# Finding the square that refutes an approximate density matrix: the out-of-plane π electrons of diazomethane

Diazomethane (CH₂N₂, SMILES C=[N+]=[N-], with its heavy atoms numbered from the left). Bond lengths in Å: C–N2 1.25; N2–N3 1.13. We keep 4 electrons in 3 localized RHF/6-31G orbitals, and freeze the other 18. Filled in the mean field: 1 = π(N2–N3), 2 = π(C–N2). Empty: 3 = π*(C–N2–N3).

H = Σ h_pq E_pq + ½ Σ (pq|rs) (E_pq E_rs − δ_qr E_ps), where E_pq = a†_p↑ a_q↑ + a†_p↓ a_q↓. It is defined by these rounded integrals, in units of 10 millihartree, with h_pq = h_qp and (pq|rs) = (qp|rs) = (rs|pq). Any others are zero.
h11 = −169, h22 = −160, h33 = −131, h12 = −23, h13 = 2, h23 = 17
(11|11) = 56, (11|22) = 33, (11|33) = 44, (22|22) = 49, (22|33) = 46, (33|33) = 50
(12|12) = 3, (13|13) = 12, (23|23) = 13
(11|12) = 3, (11|13) = 10, (11|23) = −9, (22|12) = 2, (22|13) = −9, (33|12) = 4, (33|13) = −3, (33|23) = −6
(12|13) = −2, (12|23) = −6, (13|23) = −1

Proved bounds are rounded outwards. Means, estimates and other approximate numbers below are rounded one at a time, so a list of them can miss its exact total in the last digit, and one that shows as zero may just be small.

Several common approximations to the lowest energy E of 4 electrons aren't the energy of any state, so they can fall below E. When one does, its one- and two-electron density matrices must give a negative mean to some operator that is really nonnegative. The aim is to find a simple one, a square |A|² = A†A, since the same squares are what a rigorous lower bound would need.

## A trial state

H is small enough to diagonalize numerically, so we use the ground state and its energy to choose a short trial state, allowing up to six configurations and 20 determinants in all. For an upper bound, mix these configurations, where |↑↓2⟩ means a†_1↑ a†_2↓ a†_3↑ a†_3↓ acting on the vacuum, and so on:
φ1 = |220⟩
φ2 = |202⟩
φ3 = |022⟩
φ4 = |↑↓2⟩ − |↓↑2⟩
φ5 = |2↑↓⟩ − |2↓↑⟩
The determinant |220⟩ has the energy −2·169 − 2·160 + 56 + 49 + 4·33 − 2·3 = −427. By the Slater–Condon rules, the lower triangle of ⟨φi|H + 427|φj⟩ is
φ1: 0
φ2: 13, 85
φ3: 12, 3, 102
φ4: 2, −22, −24, 154
φ5: 2, −10, 4, −24, 104
Take ψ = 50 φ1 − 8 φ2 − 6 φ3 − 3 φ4 − 2 φ5. Then ⟨ψ|H + 427|ψ⟩ = −9830 and ⟨ψ|ψ⟩ = 2626, so E ≤ −427 − 9830/2626 ≤ −430.74.

## Three approximations

For each excited configuration φk, let v be its matrix element with φ1, d its diagonal element in the matrix above, and s = ⟨φk|φk⟩. Second-order (Epstein–Nesbet) perturbation theory gives it the amplitude −v/d and lowers the energy by v²/d. Treating the excitations as independent solves each 2 × 2 problem with φ1 exactly, which lowers the energy by √((d/2s)² + v²/s) − d/2s. The coupled electron pair approximation CEPA(0) keeps the couplings between the excitations, and solves Σ_l K_kl t_l = −v_k, with K the excited configurations' block of the matrix above. Each excitation then lowers the energy by −v t. We confine all three methods to these configurations, which we picked from the single and double excitations of φ1 in the ground state.

| configuration | v | d | s | second order | independent | CEPA(0) t | −v t |
| --- | --- | --- | --- | --- | --- | --- | --- |
| φ2 | 13 | 85 | 1 | 1.988 | 1.944 | −0.17044 | 2.216 |
| φ3 | 12 | 102 | 1 | 1.412 | 1.393 | −0.1259 | 1.511 |
| φ4 | 2 | 154 | 2 | 0.026 | 0.026 | −0.064 | 0.128 |
| φ5 | 2 | 104 | 2 | 0.038 | 0.038 | −0.0456 | 0.091 |

The energies are about −430.46 from second-order perturbation theory, −430.40 from independent excitations and −430.95 from CEPA(0). Diagonalizing gives E ≈ −430.75 (computed, not proved), so one of them is too low. Consider CEPA(0).

## Its density matrices

The linear equations make ⟨u|H − E₁|u⟩ stationary, for u = φ1 + Σ t φ and E₁ the energy of φ1, and its value is then Σ v t. So the method's energy is Σ w ⟨u|H|u⟩ for these unnormalized vectors u and weights w, with the amplitudes rounded:
u1 = φ1 − 0.17 φ2 − 0.126 φ3 − 0.064 φ4 − 0.046 φ5, with w = 1
u2 = φ1, with w = −0.0572
The last weight makes Σ w ⟨u|u⟩ = 1. With these rounded amplitudes, taking the means of all one- and two-electron operators by the same rule gives the energy −430.95 and the occupations (1.960, 1.930, 0.110), after rounding. Only φ1 has a negative weight. So a square can be negative only if it is smaller on u1 than on φ1, for their lengths.

## The search

Let P_pp = a_p↓ a_p↑ and P_pq = a_q↓ a_p↑ + a_p↓ a_q↑ remove singlet pairs, let R_pq = (√2 a_q↑ a_p↑, a_q↓ a_p↑ + a_q↑ a_p↓, √2 a_q↓ a_p↓) remove a triplet pair, and let S_pq = ½ a_p† σ a_q, with σ the Pauli matrices. Write P12 for P_pq with p = 1 and q = 2, and so on, and sum a vector's square over its components. Squares of the P and R make up the D condition, those of their adjoints the Q condition, and those of the E and S the G condition. In each of the six types P, R, P†, R†, E and S, start from an operator A that annihilates φ1, and an operator B that takes φ1, or another configuration, to the same place as A takes an excited configuration. The mean of |A + cB|² is least at c = −⟨A†B⟩/⟨B†B⟩, where it is ⟨A†A⟩ − ⟨A†B⟩²/⟨B†B⟩. To find such pairs, compute these means for every A that annihilates φ1 and every B of its type that doesn't, apart from the E_pp and S_pp.

Of the 20 pairs with |⟨A†B⟩| > 0.02 and ⟨B†B⟩ > 0.1, the table has the eight with the largest ⟨A†B⟩²/⟨B†B⟩, taking at most two of each type.

| A | B | ⟨A†A⟩ | ⟨A†B⟩ | ⟨B†B⟩ | least mean |
| --- | --- | --- | --- | --- | --- |
| P33 | P11 | 0.0530 | −0.1260 | 0.9759 | 0.0367 |
| P33 | P22 | 0.05297 | −0.17000 | 0.95868 | 0.0228 |
| P12† | P33† | 0.0164 | 0.1280 | 0.9428 | −0.0010 |
| P22† | P33† | 0.0289 | −0.1700 | 0.9428 | −0.0018 |
| E13 | E31 | 0.0399 | −0.2520 | 1.8898 | 0.0063 |
| E23 | E32 | 0.07446 | −0.34000 | 1.89406 | 0.0134 |
| S13 | S31 | 0.0300 | 0.1890 | 1.4174 | 0.0048 |
| S23 | S32 | 0.0495 | 0.2550 | 1.4142 | 0.0035 |

An operator can take part in several excitations, and then it needs a partner for each. So in each type, take up to ten operators from the leading pairs, and try every set of two to four of them that has an A and a B and is connected by means above 0.02 in size. The best set is the one whose matrix of means ⟨X†Y⟩ has the lowest eigenvalue, after a penalty for each extra operator. Of the 71 sets tried, here is the best in each type, unless it has only two operators, with the lower triangle of its matrix of means.

For removing a singlet pair:
P33: 0.0530
P11: −0.1260, 0.9759
P22: −0.1700, 0.0214, 0.9587
P12: 0.1280, 0.0218, 0.0161, 1.9062
Before rounding, its lowest eigenvalue is about −0.0018.

For adding a singlet pair:
P11†: 0.0159
P22†: 0.0214, 0.0289
P12†: −0.0161, −0.0218, 0.0164
P33†: −0.1260, −0.1700, 0.1280, 0.9428
Before rounding, its lowest eigenvalue is about −0.0035.

For moving an electron:
E13: 0.0399
E23: −0.0379, 0.0745
E31: −0.2520, 0.1280, 1.8898
E32: 0.1280, −0.3400, 0.0000, 1.8941
Before rounding, its lowest eigenvalue is about −0.0028.

For moving an electron with a spin matrix:
S13: 0.0300
S23: −0.0284, 0.0495
S31: 0.1890, −0.0960, 1.4174
S32: −0.0960, 0.2550, 0.0000, 1.4142
Before rounding, its lowest eigenvalue is about −0.0040.

## A negative square

Among the best sets of each type, the most negative eigenvalue is about −0.0040, and comes from moving an electron with a spin matrix. Rounding its eigenvector gives the square
|−0.7 S13 + S23 + 0.16 S31 − 0.23 S32|²
Its matrix elements ⟨u|·|u⟩ in u1 and u2 are about 0.00052 and 0.11775. With their weights these add up to about −0.00622, and exact arithmetic confirms that the sum is negative. In ψ, which is a real state, the same square has the mean 0.00154.

## Result

So it is proved that no state, pure or mixed, has these density matrices: they break the G condition. The lowest eigenvalues of the whole D, Q and G matrices, in these operators, are about −0.0019, −0.0039 and −0.0057. Imposing all three conditions and minimizing gives a lower bound of about −430.75 (computed, not proved), which rules out the approximate energy too, by 0.20.

# The same method for the out-of-plane π electrons of diazomethane with its N2–N3 bond stretched to 2.40 Å

Diazomethane (CH₂N₂, SMILES C=[N+]=[N-], with its heavy atoms numbered from the left), with its N2–N3 bond stretched from 1.13 to 2.40 Å. Bond lengths in Å: C–N2 1.25. We keep 4 electrons in 3 localized RHF/6-31G orbitals, and freeze the other 18. Filled in the mean field: 1 = p(N3), 2 = π(C–N2). Empty: 3 = π*(C–N2).

H = Σ h_pq E_pq + ½ Σ (pq|rs) (E_pq E_rs − δ_qr E_ps), where E_pq = a†_p↑ a_q↑ + a†_p↓ a_q↓. It is defined by these rounded integrals, in units of 10 millihartree, with h_pq = h_qp and (pq|rs) = (qp|rs) = (rs|pq). Any others are zero.
h11 = −149, h22 = −134, h33 = −101, h12 = −1, h13 = −1, h23 = 11
(11|11) = 69, (11|22) = 18, (11|33) = 18, (22|22) = 50, (22|33) = 51, (33|33) = 54
(23|23) = 16
(11|13) = 2, (11|23) = −4, (22|13) = −1, (22|23) = −4, (33|13) = −1, (33|23) = −2

Several common approximations to the lowest energy E of 4 electrons aren't the energy of any state, so they can fall below E.

## A trial state

H is small enough to diagonalize numerically, so we use the ground state and its energy to choose a short trial state, allowing up to six configurations and 20 determinants in all. For an upper bound, mix these configurations, where |2↑↓⟩ means a†_1↑ a†_1↓ a†_2↑ a†_3↓ acting on the vacuum, and so on:
φ1 = |220⟩
φ2 = |202⟩
φ3 = |2↑↓⟩ − |2↓↑⟩
The determinant |220⟩ has the energy −2·149 − 2·134 + 69 + 50 + 4·18 = −375. By the Slater–Condon rules, the lower triangle of ⟨φi|H + 375|φj⟩ is
φ1: 0
φ2: 16, 70
φ3: −2, 2, 100
Take ψ = 50 φ1 − 11 φ2 + φ3. Then ⟨ψ|H + 375|ψ⟩ = −9274 and ⟨ψ|ψ⟩ = 2623, so E ≤ −375 − 9274/2623 ≤ −378.53.

## Three approximations

| configuration | v | d | s | second order | independent | CEPA(0) t | −v t |
| --- | --- | --- | --- | --- | --- | --- | --- |
| φ2 | 16 | 70 | 1 | 3.66 | 3.48 | −0.2293 | 3.67 |
| φ3 | −2 | 100 | 2 | 0.04 | 0.04 | 0.025 | 0.05 |

The energies are about −378.70 from second-order perturbation theory, −378.52 from independent excitations and −378.72 from CEPA(0). Diagonalizing gives E ≈ −378.57 (computed, not proved), so two of them are too low. Consider CEPA(0).

## Its density matrices

The linear equations make ⟨u|H − E₁|u⟩ stationary, for u = φ1 + Σ t φ and E₁ the energy of φ1, and its value is then Σ v t. So the method's energy is Σ w ⟨u|H|u⟩ for these unnormalized vectors u and weights w, with the amplitudes rounded:
u1 = φ1 − 0.229 φ2 + 0.025 φ3, with w = 1
u2 = φ1, with w = −0.053691
With these rounded amplitudes, taking the means of all one- and two-electron operators by the same rule gives the energy −378.72 and the occupations (2.000, 1.894, 0.106), after rounding. Only φ1 has a negative weight. So a square can be negative only if it is smaller on u1 than on φ1, for their lengths.

## The search

Of the ten pairs with |⟨A†B⟩| > 0.02 and ⟨B†B⟩ > 0.1, the table has the eight with the largest ⟨A†B⟩²/⟨B†B⟩, taking at most two of each type.

| A | B | ⟨A†A⟩ | ⟨A†B⟩ | ⟨B†B⟩ | least mean |
| --- | --- | --- | --- | --- | --- |
| P23 | P22 | 0.0025 | 0.0500 | 0.9463 | −0.0001 |
| P33 | P22 | 0.0524 | −0.2290 | 0.9463 | −0.0030 |
| R13 | R12 | 0.3184 | 0.1157 | 5.6816 | 0.3160 |
| P22† | P33† | 0.0524 | −0.2290 | 0.9463 | −0.0030 |
| P23† | P33† | 0.0025 | −0.0500 | 0.9463 | −0.0001 |
| E21 | E31 | 0.1061 | −0.0386 | 1.8939 | 0.1053 |
| E23 | E32 | 0.1074 | −0.4580 | 1.8951 | −0.0033 |
| S23 | S32 | 0.07866 | 0.34350 | 1.41946 | −0.0045 |

Of the twelve sets tried, the best in each type has only two operators.

## A negative square

Among the best sets of each type, the most negative eigenvalue is about −0.0042, and comes from moving an electron with a spin matrix. Rounding its eigenvector gives the square
|S23 − 0.24 S32|²
Its matrix elements ⟨u|·|u⟩ in u1 and u2 are about 0.00018 and 0.08640. With their weights these add up to about −0.00446, and exact arithmetic confirms that the sum is negative. In ψ, which is a real state, the same square has the mean 0.00057.

## Result

So it is proved that no state, pure or mixed, has these density matrices: they break the G condition. The lowest eigenvalues of the whole D, Q and G matrices, in these operators, are about −0.0029, −0.0029 and −0.0058. Imposing all three conditions and minimizing gives a lower bound of about −378.57 (computed, not proved), which rules out the approximate energy too, by 0.15.